Free energy of the spin-½ XYZ model on the bilayer trellis lattice at T = 12

The infinite bilayer trellis lattice has sites A, B, C and D in each cell (x,y). The bonds are A–A(1,0), A–B, A–C, A–C(−1,0), A–C(0,−1), B–B(1,0), B–D, B–D(−1,0), B–D(0,−1), C–C(1,0), C–D, D–D(1,0) and their translates, where a bare letter means cell 0. Each site has Pauli matrices X, Y, Z, and H is the sum of −XᵢXⱼ + 2 YᵢYⱼ − 4 ZᵢZⱼ over bonds. Bound f = −T ln tr e^(−H/T) per site.

Bounds are rounded outwards (lower ones down, upper ones up). Gaps and their scale Δ come from the printed numbers, and Δ is rounded up.

Cover the lattice with copies of a tile of N sites. The product of their Gibbs states gives Nf ≤ −T ln tr e^(−H_tile/T) + ⟨cut bonds⟩ (Gibbs–Bogoliubov).

The tile 1 = A, 2 = B, 3 = C, 4 = D has these levels.
even number of ↓: the characteristic polynomial has the factor E³ − 336E + 1024, and the levels are −19.697, −16, 0 (×3), 3.140, 16, 16.558
odd number of ↓: −8, −4, 0 (×4), 4, 8
With them unrounded, the trace is e^(1.64) + e^(4/3) + e^(2/3) + e^(1/3) + 7 + … ≈ 21.815, and the cut bonds average zero, so f ≤ −9.2477.

These are the bounds from the most compact tiles found, with times that leave out that search.
N | bonds kept | f ≤ | time
4 | 4 of 12 | −9.2477 | 0.01 s
8 | 14 of 24 | −10.1868 | 0.03 s

Now order the sites by y, then x, then letter. Give each a shield, a few earlier sites, and let h be its bonds to earlier sites. By strong subadditivity, f is at least the mean over sites of ⟨h⟩ − T[S(site and shield) − S(shield)]. Each term alone is at least −T ln λmax(R), where R is e^(−h/T) traced over the site.
A has the earlier neighbours C(−1,0), A(−1,0), C(0,−1), and R has eigenvalues 2.158 (×4), 2.416 (×2), 3.274 (×2). Its shield then grows by D(−1,0), C(1,−1).
B has the earlier neighbours A, D(−1,0), B(−1,0), D(0,−1), and R spans 2.000 to 4.357. Its shield then grows by D(1,−1).
C has the earlier neighbours A, C(−1,0), and R has eigenvalues 2.000, 2.171, 2.522, 2.609. Its shield then grows by B, C(1,−1), D(−1,0).
D has the earlier neighbours C, B, D(−1,0), and R has eigenvalues 2.158 (×4), 2.416 (×2), 3.274 (×2). Its shield then grows by D(1,−1), D(2,−1).
So −3 ln(3.274 × 4.357 × 2.609 × 3.274) gives f ≥ −14.41. The Markov entropy decomposition instead minimizes that mean over density matrices that agree wherever their images under H's symmetries overlap, with shields grown to k sites. Its gap to the best tiling's f ≤ −10.1868 is given relative to Δ = 4.49, the most that the best lower bound lets f lie below −T ln 2.
k | unknown averages | f ≥ | gap/Δ | time
2 | 132 | −13.3732 | 71% | 0.7 s
3 | 147 | −13.1319 | 66% | 0.6 s
4 | 345 | −13.0267 | 63% | 1 s
5 | 1674 | −12.7984 | 58% | 22 s

These are some uncertified averages in the density matrices that attain those bounds.
average | k = 2 | k = 3 | k = 5
⟨XX⟩ on A, A(1,0) | 0.111 | 0.101 | 0.087
⟨YY⟩ on A, A(1,0) | −0.132 | −0.116 | −0.095
⟨ZZ⟩ on A, A(1,0) | 0.701 | 0.750 | 0.795
⟨XX⟩ on A, B | 0.081 | 0.090 | 0.079
⟨YY⟩ on A, B | −0.099 | −0.115 | −0.096
⟨ZZ⟩ on A, B | 0.788 | 0.773 | 0.813
⟨XX⟩ on A, C | 0.083 | 0.096 | 0.087
⟨YY⟩ on A, C | −0.077 | −0.092 | −0.084
⟨ZZ⟩ on A, C | 0.783 | 0.751 | 0.805

With translations as the only lattice symmetry, k = 3 gives −13.3219. For comparison, the high-temperature series −T ln 2 − (63/2)T⁻¹ − 81T⁻² − (573/2)T⁻³ is no bound. It is set beside the bounds on f here.
T | k = 3 ≥ | tiles ≤ | series
48 | −34.274 | −33.673 | −33.965
24 | −18.775 | −17.481 | −18.109
12 | −13.132 | −10.186 | −11.671
6 | −12.504 | −8.003 | −12.985
3 | −12.608 | −7.640 | −32.191